The Ising ferromagnet in a field on the triakis triangular lattice, from its Lee–Yang zeros

The infinite triakis triangular lattice has sites A, B and C in each cell (r₁,r₂). The bonds are A–B, A–B(−1,0), A–B(0,−1), B–B(1,0), B–B(0,1), B–B(1,−1), B–C, B–C(−1,0), B–C(0,−1) and their translates, where a bare letter means cell 0. Relative to all spins up, each bond of unlike spins has weight u = e^(−2βJ) = 5/6, and each down spin z = e^(−2βh) = 1/3. Bound p = lim (ln Z)/N per site.

Bounds, including that on the zeros' angle, are rounded outwards (lower ones down, upper ones up). Gaps come from the printed numbers.

By Lee and Yang all zeros lie at z = e^(iθ), so p is the mean of g(x) = ½ ln(4/9 + (1/3)x) over x = 2 − 2cos θ in [0, 4], and g's derivatives alternate in sign. The cluster expansion p = Σ bₖzᵏ gives cₖ = ⟨cos kθ⟩ = −k bₖ, and then ⟨x⟩ = 2 − 2c₁, ⟨x²⟩ = 6 − 8c₁ + 2c₂, and so on.

A cell has two sites of coordination 3 and one site of coordination 12, nine bonds, eight triangles and 18 four-rings. Expanding the density of down spins on Weitz's tree of self-avoiding walks gives, per cell of three sites:
3b₁ = 2u³ + u¹², so c₁ ≈ −0.4232
3b₂ = −u⁶ + 6u¹³ − 6u¹⁵ + 3u²² − (7/2)u²⁴, so c₂ ≈ 0.1022
3b₃ = (2/3)u⁹ + 15u¹⁴ − 36u¹⁶ + 21u¹⁸ + 6u²¹ + 24u²³ − 72u²⁵ + 42u²⁷ + 2u³⁰ + 9u³² − 30u³⁴ + (58/3)u³⁶, so c₃ ≈ −0.1839
3b₄ = −(1/2)u¹² + 20u¹⁵ − 90u¹⁷ + 126u¹⁹ + 3u²⁰ − 56u²¹ + 48u²² + 24u²⁴ − 471u²⁶ + 2u²⁷ + 669u²⁸ + 6u²⁹ − 273u³⁰ + 54u³¹ + 4u³³ − 546u³⁵ + 828u³⁷ + 3u³⁸ − 348u³⁹ + 12u⁴⁰ + 5u⁴² − (357/2)u⁴⁴ + 288u⁴⁶ − (519/4)u⁴⁸, so c₄ ≈ 0.04698
The next cₖ are about −0.0978, 0.0253.

For k = 0, 1, …, the moments mₖ = ⟨xᵏ⟩ begin 1, then about 2.84638, 9.58981, 34.2893, 126.154, 471.942. The means of (4 − x)xᵏ begin about 1.15362, 1.79569, 4.06996, 11.0031, 32.6740. These means, and the rules and series below, use the unrounded cₖ.

A Gauss, Radau or Lobatto rule replaces the spectrum by a few weighted nodes with the same moments up to order K, fixing none, one or both ends of x's range as nodes. The others are the roots of a polynomial that is orthogonal under the weight which vanishes at those ends. The rule integrates a Hermite interpolant of g, whose remainder has one sign, so rules with a node at 0 give lower bounds and the others upper bounds.
K = 1: Lobatto gives 0.2884 g(0) + 0.7116 g(4) ≈ −0.1169 + 0.2047, so p ≥ 0.087.
   Gauss gives g(2.846), so p ≤ 0.166.
K = 2: Radau gives 0.15516 g(0) + 0.844840 g(3.36913) ≈ −0.06291 + 0.18987, so p ≥ 0.126.
   Radau gives 0.4721 g(1.557) + 0.5279 g(4) ≈ −0.0088 + 0.1519, so p ≤ 0.144.
K = 3: Lobatto gives 0.09034 g(0) + 0.45704 g(2.2665) + 0.45262 g(4) ≈ −0.03663 + 0.04165 + 0.13021, so p ≥ 0.1352.
   Gauss, from the roots of x² − 4.6997837x + 3.7875374, gives 0.311508 g(1.03291) + 0.688492 g(3.66688) ≈ −0.036962 + 0.175864, so p ≤ 0.1390.
K = 4: Radau, from the roots of x² − 5.3683x + 6.0398, gives 0.05786 g(0) + 0.32396 g(1.6049) + 0.61818 g(3.7634) ≈ −0.02346 − 0.00337 + 0.16381, so p ≥ 0.13698.
   Radau, from the roots of x² − 3.6616x + 2.1715, gives 0.2219 g(0.7444) + 0.39824 g(2.9172) + 0.379864 g(4) ≈ −0.040756 + 0.069380 + 0.109280, so p ≤ 0.13791.

Gaps are relative to the last row's midpoint, p ≈ 0.138.
K | p ≥ | p ≤ | gap/p
5 | 0.13743 | 0.13768 | 0.18%
6 | 0.137546 | 0.137611 | 0.047%
These rules and 6 exact moments took 1 s. The cluster expansion begins with about 0.14106 − 0.0056753 + 0.0022703 − 0.00014501 ≈ 0.1375. Over a range of z, K = 6 gives:
z | p ≥ | p ≤
1/10 | 0.041868 | 0.041869
1/4 | 0.103528 | 0.103539
1/3 | 0.137546 | 0.137611
1/2 | 0.20569 | 0.20657
3/4 | 0.306 | 0.317
9/10 | 0.356 | 0.388

The magnetization is M = ⟨(8/9)/(4/9 + (1/3)x)⟩. That function's derivatives have the opposite signs, so the K = 6 rules swap sides and give 0.72708 ≤ M ≤ 0.72793. The lowest node of the upper rule for p, x = 0.482, proves that zeros come within 0.710 radians of z = 1.